Cutting planes from counting electrons and coupling spins: the valence electrons of GaCl⁻ at 2.70 Å

GaCl⁻, with its nuclei 2.70 Å apart along z. We keep 11 electrons in 8 atom-centred combinations of ROHF/def2-TZVP orbitals of the doublet, and freeze the other 38. They are 1 = sp(Cl), 2 = s(Ga), 3 = py(Cl), 4 = px(Cl), 5 = p(Ga→Cl), 6 = sp(Cl→Ga), 7 = px(Ga), 8 = py(Ga).

H = Σ h_pq E_pq + ½ Σ (pq|rs)(E_pq E_rs − δ_qr E_ps), where E_pq = a_p†a_q + b_p†b_q, and a and b annihilate up and down electrons. Our bounds are for this finite model, defined by these rounded integrals, with h_pq = h_qp, (pq|rs) = (qp|rs) = (rs|pq) and all others zero. Repulsion integrals under 3 were replaced by their mean field. All energies are in millihartree.
h11 = −4321, h22 = −2313, h33 = −3840, h44 = −3840, h55 = −2312, h66 = −4199, h77 = −1910, h88 = −2028, h12 = 12, h15 = −108, h16 = −347, h25 = −356, h26 = 22, h38 = −25, h47 = −59, h56 = −209
(11|11) = 622, (11|22) = 153, (11|33) = 495, (11|44) = 496, (11|55) = 188, (11|66) = 454, (11|77) = 149, (11|88) = 158, (22|22) = 364, (22|33) = 171, (22|44) = 171, (22|55) = 319, (22|66) = 201, (22|77) = 295, (22|88) = 320, (33|33) = 505, (33|44) = 450, (33|55) = 212, (33|66) = 479, (33|77) = 164, (33|88) = 177, (44|44) = 505, (44|55) = 212, (44|66) = 478, (44|77) = 166, (44|88) = 174, (55|55) = 334, (55|66) = 261, (55|77) = 265, (55|88) = 288, (66|66) = 631, (66|77) = 188, (66|88) = 203, (77|77) = 278, (77|88) = 262, (88|88) = 318
(13|13) = 89, (14|14) = 89, (15|15) = 4, (16|16) = 40, (25|25) = 61, (27|27) = 60, (28|28) = 69, (34|34) = 28, (35|35) = 3, (36|36) = 49, (45|45) = 3, (46|46) = 49, (56|56) = 8, (57|57) = 17, (58|58) = 21, (78|78) = 16
(11|12) = 5, (11|15) = 27, (11|16) = −28, (11|25) = 34, (11|26) = −13, (11|38) = −4, (22|12) = −4, (22|15) = −15, (22|16) = 13, (22|25) = −8, (22|26) = 4, (22|38) = −5, (22|56) = −3, (33|15) = 13, (33|16) = 28, (33|25) = 40, (33|26) = −10, (33|47) = 4, (33|56) = 10, (44|15) = 13, (44|16) = 27, (44|25) = 40, (44|26) = −10, (44|47) = 4, (44|56) = 9, (55|12) = −6, (55|15) = −16, (55|16) = 18, (55|25) = 26, (55|26) = 4, (55|47) = 3, (55|56) = 11, (66|12) = −5, (66|15) = 3, (66|16) = 60, (66|25) = 55, (66|26) = −9, (66|38) = 3, (66|47) = 9, (66|56) = 22, (77|12) = −4, (77|15) = −11, (77|16) = 11, (77|25) = 4, (88|12) = −5, (88|15) = −13, (88|16) = 13, (88|25) = 11, (88|38) = −3
(12|16) = −4, (12|25) = −5, (13|18) = −4, (13|28) = 5, (13|35) = 8, (13|36) = 35, (13|58) = 5, (14|17) = −3, (14|27) = 5, (14|45) = 8, (14|46) = 35, (14|57) = 4, (15|16) = −7, (16|25) = 4, (16|56) = 5, (23|28) = −3, (25|26) = −5, (25|38) = 4, (25|47) = 4, (25|56) = 12, (27|45) = 5, (27|46) = 6, (27|57) = 5, (28|35) = 6, (28|36) = 7, (28|58) = 10, (35|36) = 5, (35|58) = 3, (36|58) = 7, (45|46) = 5, (45|57) = 3, (46|57) = 6, (46|67) = 3

How far can a lower bound on the energy E of the lowest doublet be raised by linear inequalities that can be derived by hand, with no new matrix conditions? The variational 2-RDM (two-electron reduced density matrix) lower bound, or bootstrap, is a semidefinite program. Its unknowns are the one- and two-body moments (expectation values), and it minimizes ⟨H⟩ under conditions that the true state meets. The moments that it finds, the minimizer, need not be those of any state. They can be taken real, and averaged over spin rotations and the changes of orbitals' signs that leave H unchanged. For an open shell, averaging over rotations makes the program smaller but the bound weaker. We start with the sum rules ⟨N⟩ = 11, ⟨E_pq N⟩ = 11⟨E_pq⟩ and ⟨S²⟩ = ¾, and with ⟨O†O⟩ ≥ 0 for every O that removes two electrons (the P condition), adds two (Q) or moves one (G). At each step we try several further conditions, and keep the cheapest that gains at least three quarters as much as the best.

For orbital 1, say, α1 = a1†a1, β1 = b1†b1, α1′ = 1 − α1, n1 = E11, m1 = 2 − n1, S1 is its spin, and z1 and s1 project on zero and single occupation. A configuration lists the number of electrons in each orbital. The upper bound comes from a truncated configuration-interaction (CI) trial state, here multireference CISD (up to two electrons moved from 22220210 or 22221110), at −21089.386. Its main configurations, with their weights rounded down, are 22220210 69.3%, 22221110 23.3%, 22120211 2.8%, 22210220 1.0%, 20220212 0.94%, 22222010 0.74%. We build several such states with the help of full CI, which is affordable here, and pick one with a small error. Full CI also guides the search, by showing how much is left to gain. Numbers are computed in floating point unless they are called proved. Proved bounds are rounded outwards. Unproved energies and gains can be off by 1 in their last digit, as we round them so that they add up. Working uses the printed numbers, an expectation value given without working uses the unrounded moments, and a 0 may be a small number rounded.

Step 1. P, Q and G give −21092.478, which leaves a gap of 3.092. We show a few of the moments, rounded, in units of 10⁻⁴. We mostly pick ones that differ a lot from the trial state's, or that a test below depends on.
moment | meaning | trial state | minimizer
z2 | s(Ga) empty | 174 | 225
S2·S6 | spin correlation of s(Ga) and sp(Cl→Ga) | −3 | −12
S2·S7 | spin correlation of s(Ga) and px(Ga) | −1 | 99
S2·S8 | spin correlation of s(Ga) and py(Ga) | −1 | 9
S5·S7 | spin correlation of p(Ga→Cl) and px(Ga) | 71 | 250
S6·S7 | spin correlation of sp(Cl→Ga) and px(Ga) | −74 | −366
E82² | a pair from s(Ga) to py(Ga) | −2160 | −2435
Against the trial state, the minimizer changes the terms of H that move no electrons by +4.21. Among the others, it saves most on moving a pair from s(Ga) to py(Ga) (−1.90), then a pair from s(Ga) to p(Ga→Cl) (−1.52), then an electron from sp(Cl) to sp(Cl→Ga) (−1.43).

To find the numbered tests, we scan thousands of simple inequalities at the minimizer, and pick a few that it breaks, favouring short ones with a large estimated gain.

(1) X = β2′ + β7 − α2′ takes integer values, so X(X − 1) ≥ 0.
⟨½X(X − 1)⟩ = ⟨α2′ − α2′β2′ − α2′β7 + β2′β7⟩ = 229 − 225 − 150 + 84 = −62, which is impossible. The trial state gives 5.

(2) The spin of s(Ga) can't pair fully with py(Cl) and sp(Cl→Ga) at once. They have spin j ≤ 1, and its product with a spin ½ is at least −(j + 1)/2. So S2·(S3 + S6) ≥ −s2.
⟨s2 + S2·S3 + S2·S6⟩ = 8 + (−4) + (−12) = −8, which is impossible. The trial state gives 5.6. Mixing in 8/13.6 ≈ 59% of the trial state would repair it, so alone it can close at most that much of the gap.

(3) While s(Ga) holds one electron, the other orbitals have spin 0 or 1, to make ½ in all. Then S2·S = ½(S² + S2² − (S − S2)²) is ¾ or −¼. So S2·S ≤ ¾ s2.
⟨S2·S⟩ = ⟨¾ s2 + S1·S2 + S2·S3 + S2·S4 + S2·S5 + S2·S6 + S2·S7 + S2·S8⟩ = ¾(8) + (−1) + (−4) + 0 + 5 + (−12) + 99 + 9 = 102
⟨¾ s2 − S2·S⟩ = ¾(8) − 102 = −96, which is impossible. The trial state gives 5.7.

A triangle inequality says that the probabilities of an occupation pattern on three spin orbitals and of its opposite have a nonnegative sum.
A condition's cost is its number of Lagrange multipliers: one for an equation or inequality, and r(r + 1)/2 for each spin block with r rows, which makes 6304 for P, Q and G. Its gain is the rise in the bound when we add it and solve again.
condition | cost | gain
(1) alone | 1 | 0.463
(2) alone | 1 | 0.059
(3) alone | 1 | 0.482
(3) for every choice of orbitals | 8 | 0.482
(1) for every choice of orbitals | 56 | 0.483
(2) for every choice of orbitals | 168 | 0.063
all triangle inequalities | 1120 | 0.493
We keep (3) alone, and the gap falls to 2.610.

Step 2. The unit is now 10⁻⁵.
moment | meaning | trial state | minimizer
z2 | s(Ga) empty | 1735 | 2052
S2·S6 | spin correlation of s(Ga) and sp(Cl→Ga) | −31 | −71
S5·S7 | spin correlation of p(Ga→Cl) and px(Ga) | 709 | 2304
S6·S7 | spin correlation of sp(Cl→Ga) and px(Ga) | −737 | −3028
E52 | an electron from s(Ga) to p(Ga→Cl) | 1350 | 1524

(4) W = 2 S2·S6 + S2·S3 vanishes unless s(Ga) has an unpaired electron. If only orbital 6 has one too, W ≥ −3/2, and if only 3 has, W ≥ −¾. If both have, W is ¾ in the quartet and −¾ ± ½√3 in the doublets. So, rounding down, W ≥ −(13/8) s2.
⟨(13/8) s2 + 2 S2·S6 + S2·S3⟩ = (13/8)(69) + 2(−71) + (−39) ≈ −69, which is impossible. The trial state gives 78. So alone it can close at most 69/147 ≈ 47% of the gap.

(5) X = β5 + α6′ + β7 − α5 − β6′ takes integer values, so X(X − 1) ≥ 0.
⟨½X(X − 1)⟩ = ⟨α5 + β6′ − α5β5 − α5α6′ + β5α6′ + α5β6′ − β5β6′ − α5β7 + β5β7 − α6′β6′ + α6′β7 − β6′β7⟩ = 13917 + 13357 − 1367 − 13339 + 879 + 879 − 13339 − 6292 + 7829 − 705 + 5714 − 7733 = −200, which is impossible. The trial state gives 84. So alone it can close at most 200/284 ≈ 70% of the gap.

(6) The spin of sp(Cl→Ga) can couple to s(Ga) only while that holds one electron, and S2·S6 is −¾ in a singlet and ¼ in a triplet. So S2·S6 ≥ −¾ s2.
⟨¾ s2 + S2·S6⟩ = ¾(69) + (−71) = −19.25, which is impossible. The trial state gives 32. So alone it can close at most 19.25/51.25 ≈ 38% of the gap.

condition | cost | gain
(4) alone | 1 | 0.021
(5) alone | 1 | 0.031
(6) alone | 1 | 0.006
(4), (5) and (6) | 3 | 0.047
(6) for every choice of orbitals | 56 | 0.006
(1) for every choice of orbitals | 56 | 0.005
(5) for every choice of orbitals | 168 | 0.031
(4) for every choice of orbitals | 336 | 0.021
all triangle inequalities | 1120 | 0.022
The last addition has cut the gain of (1) for every choice of orbitals from 0.483 to 0.005. We keep (4), (5) and (6), and the gap falls to 2.563.

Step 3. The unit is now 10⁻⁴.
moment | meaning | trial state | minimizer
z2 | s(Ga) empty | 174 | 204
m2n5 | holes in s(Ga) times electrons in p(Ga→Cl) | 265 | 428
S5·S7 | spin correlation of p(Ga→Cl) and px(Ga) | 71 | 233
S6·S7 | spin correlation of sp(Cl→Ga) and px(Ga) | −74 | −278
E52 | an electron from s(Ga) to p(Ga→Cl) | 135 | 197

(7) The spin of px(Ga) can couple to s(Ga) only while that holds one electron. So S2·S7 ≤ ¼ s2.
⟨¼ s2 − S2·S7⟩ = ¼(8) − 10 = −8, which is impossible. The trial state gives 3.3. So alone it can close at most 8/11.3 ≈ 71% of the gap.

(8) X = α1′ + α2′ + α6′ − α5 takes integer values, so X(X − 1) ≥ 0.
⟨½X(X − 1)⟩ = ⟨α5 + α1′α2′ − α1′α5 + α1′α6′ − α2′α5 + α2′α6′ − α5α6′⟩ = 1390 + 3 − 6 + 0 − 107 + 40 − 1329 = −9, which is impossible. The trial state gives 2.6. So alone it can close at most 9/11.6 ≈ 78% of the gap.

condition | cost | gain
(7) alone | 1 | 0.028
(8) alone | 1 | 0.020
(7) for every choice of orbitals | 56 | 0.038
(1) for every choice of orbitals | 56 | 0.008
all triangle inequalities | 1120 | 0.017
We keep (7) for every choice of orbitals, and the gap falls to 2.525.

In one more step we solve with 3 conditions, but the one that we would keep narrows the gap by under 1%. We stop without it.

Erdahl's T1 condition is ⟨O†O + OO†⟩ ≥ 0 for any sum O of products of three annihilators. The three-body terms cancel. T2 is like T1, but for products of a creator followed by two annihilators. T2′ extends T2 by letting each of its two squares add its own single annihilators, on any of the same orbitals, to O.
These three additions cost 60, and close 18% of the gap. Leaving out each addition in turn would lose 0.000, 0.036 and 0.038. So (3) could now be dropped. For comparison, P, Q and G would leave 1.709 with all of T1 at a cost of 15792, or 0.723 with all of T2′ at a cost of 164856. On top of all of T2′, our inequalities would add next to nothing.

For the member of the multiplet with Sz = S, which S₊ annihilates, instead of the average over rotations, P, Q and G alone would cost 18200 and leave an energy gap of 1.492.

For the conditions that we kept, the Lagrange multipliers write H as a constant plus terms with nonnegative expectation values (a sum-of-squares certificate, too long to print). Rounding them and the trial state, checking in exact arithmetic and rounding the result outwards proves −21091.912 ≤ E ≤ −21089.386.
Evaluating the certificate in the trial state shows where the remaining gap is, rounded so as to add up: 0.125 in P, 1.001 in Q, 1.301 in G, 0.057 in (4), (5) and (6) and 0.041 in (7) for every choice of orbitals. The other condition has under 0.001. Full CI gives −21090.067, so 0.681 of the gap is the trial state's own error.